A ladder of bounds on the lowest ¹Σg⁺, ³Σu⁺ and ¹Σu⁺ levels of He₄⁶⁺ (line with spacings R, 2R/3 and R, R = 1.25 bohr)

Two electrons move in the continuum around fixed nuclei: He(1), He(2), He(3) and He(4) lie on a line in that order, with spacings R, 2R/3 and R, where R = 1.25. In atomic units Ĥ = h₁ + h₂ + 1/r₁₂, with h = −∇²/2 − 2/r_He(1) − 2/r_He(2) − 2/r_He(3) − 2/r_He(4). Energies omit the nuclear repulsion, 4/0.8333 + 2·4/1.25 + 2·4/2.0833 + 4/3.3333 ≈ 16.240. The point group is D∞h, of whose rotations about the z axis only multiples of 45° are used to sort the states. In each of the sectors ¹Σg⁺ (totally symmetric), ³Σu⁺ (transforming like z) and ¹Σu⁺, the levels are E₀ ≤ E₁ ≤ …, with each multiplet counted once. Enclose E₀.

Bounds are rounded outwards (lower ones and ρ down, upper ones up). Percentage gaps come from the printed numbers.

The simplest bound unites the centres. With the hydrogen-like g_A = −∇²/2 − 8/r_A, h = (1/4)g_He(1) + (1/4)g_He(2) + (1/4)g_He(3) + (1/4)g_He(4), so dropping the repulsion and filling each g's shells gives at least −64 for singlets (1s²) and −40 for triplets (1s 2s). The states of h below −2.22 are counted by the eigenvalues above 1 of its Birman–Schwinger kernel. Expanding that in 1540 Sturmians, with a bound on the rest, shows that eigenvalue number 16 is at most 0.954, so there are only 15: 4×σg + 3×σu + 2×πu + πg + δg. Gaussian orbitals |i⟩ approximate those, and 2×πu + 2×σu + πg + 2×σg + δg more allow for correlation. Bounds on their residuals prove h ≥ Σ eᵢ|i⟩⟨i| − 2.22(1 − P), where P projects on all 27. These are the main ones used below, with their radius about the centre of charge, their mean inverse distance from each kind of centre (which shows where they sit) and their e:

orbital | √⟨r²⟩ | ⟨1/r_He(1)⟩ | ⟨1/r_He(2)⟩ | e
1σg | 0.750 | 0.64 | 1.85 | −7.285
1σu | 1.34 | 0.97 | 1.14 | −5.692
2σg | 1.70 | 1.23 | 0.77 | −4.910
2σu | 1.62 | 1.01 | 1.15 | −3.960
3σg | 1.8 | 0.51 | 0.73 | −3.115
3σu | 2.5 | 0.55 | 0.47 | −2.391

¹Σg⁺ has 6·7/2 (σg⊗σg) + 5·6/2 (σu⊗σu) + 4·5/2 (πu⊗πu) + 2·3/2 (πg⊗πg) + 2·3/2 (δg⊗δg) = 52 configurations. ³Σu⁺ has 6·5 (σg⊗σu) + 4·2 (πu⊗πg) = 38 configurations. ¹Σu⁺ has 6·5 (σg⊗σu) + 4·2 (πu⊗πg) = 38 configurations. Without repulsion a configuration has its bare energy, the sum of its e. A state with an electron outside P is only known to lie above −7.285 − 2.22 = −9.505, a ceiling on every bound from these orbitals. Bazley's projection restores part of the repulsion: by Cauchy–Schwarz, 1/r₁₂ is at least the operator that is (Q r₁₂ Q)⁻¹ on a set Q of configurations and 0 elsewhere, so that replacement lowers every level.

Alone in Q, a configuration is lifted by 1/⟨r₁₂⟩, which is less than its true ⟨1/r₁₂⟩, while the others stay at their bare energies. The lowest few are:

sector | configuration | bare | ⟨r₁₂⟩ | bare + 1/⟨r₁₂⟩ | ⟨1/r₁₂⟩
¹Σg⁺ | (1σg)² | −7.285 − 7.285 = −14.570 | 0.9554 | −13.52 | 1.40
¹Σg⁺ | 1σg 2σg | −7.285 − 4.910 = −12.195 | 1.702 | −11.61 | 0.803
¹Σg⁺ | (1σu)² | −5.692 − 5.692 = −11.384 | 1.666 | −10.78 | 0.892
¹Σg⁺ | 1σg 3σg | −7.285 − 3.115 = −10.400 | 1.830 | −9.85 | 0.709
³Σu⁺ | 1σg 1σu | −7.285 − 5.692 = −12.977 | 1.604 | −12.35 | 0.730
³Σu⁺ | 1σg 2σu | −7.285 − 3.960 = −11.245 | 1.642 | −10.64 | 0.744
³Σu⁺ | 1σu 2σg | −5.692 − 4.910 = −10.602 | 2.463 | −10.20 | 0.514
³Σu⁺ | 1σg 3σu | −7.285 − 2.391 = −9.676 | 2.482 | −9.27 | 0.461
¹Σu⁺ | 1σg 1σu | −7.285 − 5.692 = −12.977 | 1.196 | −12.14 | 1.15
¹Σu⁺ | 1σg 2σu | −7.285 − 3.960 = −11.245 | 1.559 | −10.60 | 1.04
¹Σu⁺ | 1σu 2σg | −5.692 − 4.910 = −10.602 | 1.344 | −9.86 | 1.09
¹Σu⁺ | 1σg 3σu | −7.285 − 2.391 = −9.676 | 2.480 | −9.27 | 0.471

With Q made of all configurations of the lowest orbitals (18 s in all), each sector's first two levels are bounded as follows:

orbitals | size of Q in ¹Σg⁺ | E₀ ≥ | E₁ ≥ | size of Q in ³Σu⁺ | E₀ ≥ | E₁ ≥ | size of Q in ¹Σu⁺ | E₀ ≥ | E₁ ≥
1 | 1 | −13.524 | −12.195 | 0 | −12.977 | −11.245 | 0 | −12.977 | −11.245
2 | 2 | −13.502 | −12.195 | 1 | −12.354 | −11.245 | 1 | −12.141 | −11.245
3 | 4 | −13.473 | −11.558 | 2 | −12.330 | −11.245 | 2 | −12.128 | −11.245
4 | 6 | −13.456 | −11.542 | 4 | −12.308 | −10.601 | 4 | −12.073 | −10.461
7 | 10 | −13.431 | −11.539 | 6 | −12.307 | −10.599 | 6 | −12.068 | −10.458
15 | 21 | −13.421 | −11.518 | 14 | −12.301 | −10.592 | 14 | −12.058 | −10.453
21 | 35 | −13.396 | −11.511 | 26 | −12.298 | −10.557 | 26 | −12.030 | −10.357
27 | 52 | −13.362 | −11.481 | 38 | −12.289 | −10.539 | 38 | −12.024 | −10.339

For a normalized ψ of K symmetrized correlated Gaussians, λ = ⟨Ĥ⟩ is an upper bound and r = (Ĥ − λ)ψ is the residual. If λ < ρ ≤ E₁, then (Ĥ − E₀)(Ĥ − ρ) ≥ 0, which gives Temple's E₀ ≥ λ − ‖r‖²/(ρ − λ). Even with half its kinetic energy, h is certified to stay above −10.1. So with T the electrons' kinetic energy and any s > 0, Ĥ + c ≥ (T + s)/2 for c = 20.2 + s/2. Dividing the product by Ĥ + c discounts the residual's short wavelengths, and gives the weighted bound E₀ ≥ λ − μ(ρ + c)/(ρ − λ) for a certified μ ≥ 2⟨r|(T + s)⁻¹|r⟩. Both norms are rounded up far enough to cover the rounding of λ.

¹Σg⁺ has ρ = −11.481, s = 5 and c = 22.7:

K | λ | ‖r‖² | μ | Temple's bound | weighted bound | seconds
4 | −13.195 | 8.76 | 0.152 | −18.31 | −14.190 | 0.3
8 | −13.259 | 6.63 | 0.0605 | −16.99 | −13.641 | 0.6
16 | −13.282 | 4.11 | 0.0172 | −15.57 | −13.390 | 1.2
32 | −13.2890 | 1.87 | 0.00277 | −14.33 | −13.3062 | 2.6
64 | −13.29008 | 0.791 | 0.000328 | −13.728 | −13.29212 | 7.7
128 | −13.290199 | 0.307 | 2.68×10⁻⁵ | −13.460 | −13.290366 | 25
256 | −13.2902082 | 0.116 | 2.38×10⁻⁶ | −13.3544 | −13.2902230 | 91

In the last row ρ − λ = 1.8092082, so the weighted bound subtracts 2.38×10⁻⁶·11.219/1.8092082 ≤ 0.0000148.

³Σu⁺ has ρ = −10.539, s = 5 and c = 22.7:

K | λ | ‖r‖² | μ | Temple's bound | weighted bound | seconds
4 | −12.101 | 11.9 | 0.292 | −19.72 | −14.375 | 0.2
8 | −12.224 | 8.44 | 0.103 | −17.24 | −12.968 | 0.5
16 | −12.266 | 4.93 | 0.0239 | −15.13 | −12.435 | 0.9
32 | −12.2748 | 2.15 | 0.00421 | −13.52 | −12.3043 | 2.3
64 | −12.27645 | 1.06 | 0.000473 | −12.887 | −12.27977 | 6.3
128 | −12.276622 | 0.376 | 4.20×10⁻⁵ | −12.494 | −12.276916 | 21
256 | −12.2766360 | 0.168 | 6.18×10⁻⁶ | −12.3734 | −12.2766793 | 81

In the last row ρ − λ = 1.7376360, so the weighted bound subtracts 6.18×10⁻⁶·12.161/1.7376360 ≤ 0.0000433.

¹Σu⁺ has ρ = −10.339, s = 5 and c = 22.7:

K | λ | ‖r‖² | μ | Temple's bound | weighted bound | seconds
4 | −11.810 | 11.9 | 0.286 | −19.90 | −14.214 | 0.2
8 | −11.923 | 8.58 | 0.106 | −17.34 | −12.751 | 0.4
16 | −11.966 | 5.85 | 0.0301 | −15.57 | −12.195 | 0.8
32 | −11.9778 | 2.65 | 0.00532 | −13.60 | −12.0180 | 2.4
64 | −11.97991 | 1.07 | 0.000633 | −12.632 | −11.98468 | 6.5
128 | −11.980146 | 0.425 | 6.19×10⁻⁵ | −12.240 | −11.980613 | 21
256 | −11.9801658 | 0.161 | 7.69×10⁻⁶ | −12.0783 | −11.9802238 | 74

In the last row ρ − λ = 1.6411658, so the weighted bound subtracts 7.69×10⁻⁶·12.361/1.6411658 ≤ 0.0000580.

Here are the lower bounds together. In brackets is each one's gap to the best upper bound, relative to the ionization energy (the ion's ground energy, from a separate trial function, less this level's upper bound: −7.284 + 13.290 = 6.006 for ¹Σg⁺, −7.284 + 12.276 = 4.992 for ³Σu⁺, −7.284 + 11.980 = 4.696 for ¹Σu⁺).

method | ¹Σg⁺ | ³Σu⁺ | ¹Σu⁺
united centres | −64 (844%) | −40 (555%) | −64 (1108%)
bare | −14.570 (21%) | −12.977 (14%) | −12.977 (21%)
Bazley, one configuration | −13.524 (3.9%) | −12.354 (1.5%) | −12.141 (3.4%)
Bazley, 27 orbitals | −13.362 (1.2%) | −12.289 (0.25%) | −12.024 (0.93%)
Temple | −13.3544 (1.1%) | −12.3734 (1.9%) | −12.0783 (2.1%)
weighted | −13.2902230 (0.00025%) | −12.2766793 (0.00087%) | −11.9802238 (0.0012%)
E₀ ∈ | [−13.2902230, −13.2902082] | [−12.2766793, −12.2766360] | [−11.9802238, −11.9801658]

³Σu⁺ − ¹Σg⁺ is in [1.0135289, 1.0135870], and the first row whose bound on ³Σu⁺ proves that order is "bare". ¹Σu⁺ − ¹Σg⁺ is in [1.3099844, 1.3100572], and the first row whose bound on ¹Σu⁺ proves that order is "bare". Adding 16.24 for the centres puts ¹Σg⁺ above 2.949, at least 6.949 above separated ground-state He⁺ + He⁺ + He²⁺ + He²⁺ (−2 − 2 = −4). Adding 16.24 for the centres puts ³Σu⁺ above 3.963, at least 7.963 above separated ground-state He⁺ + He⁺ + He²⁺ + He²⁺. The lowest triplet is ³Σu⁺, as the same methods give ³Σg⁺ ≥ −11.584, ³Πu ≥ −10.454, ³Πg ≥ −9.701 and at least −9.505 in every other sector. The last trial functions have these means, which are not bounds (Σ runs over the electrons, and equivalent centres are averaged):

state | kinetic energy | r₁₂ | 1/r₁₂ | Σ1/r_He(1) | Σ1/r_He(2)
¹Σg⁺ | 4.755 | 1.13 | 1.160 | 1.341 | 3.461
³Σu⁺ | 5.102 | 1.74 | 0.667 | 1.676 | 2.836
¹Σu⁺ | 5.040 | 1.49 | 0.861 | 1.725 | 2.745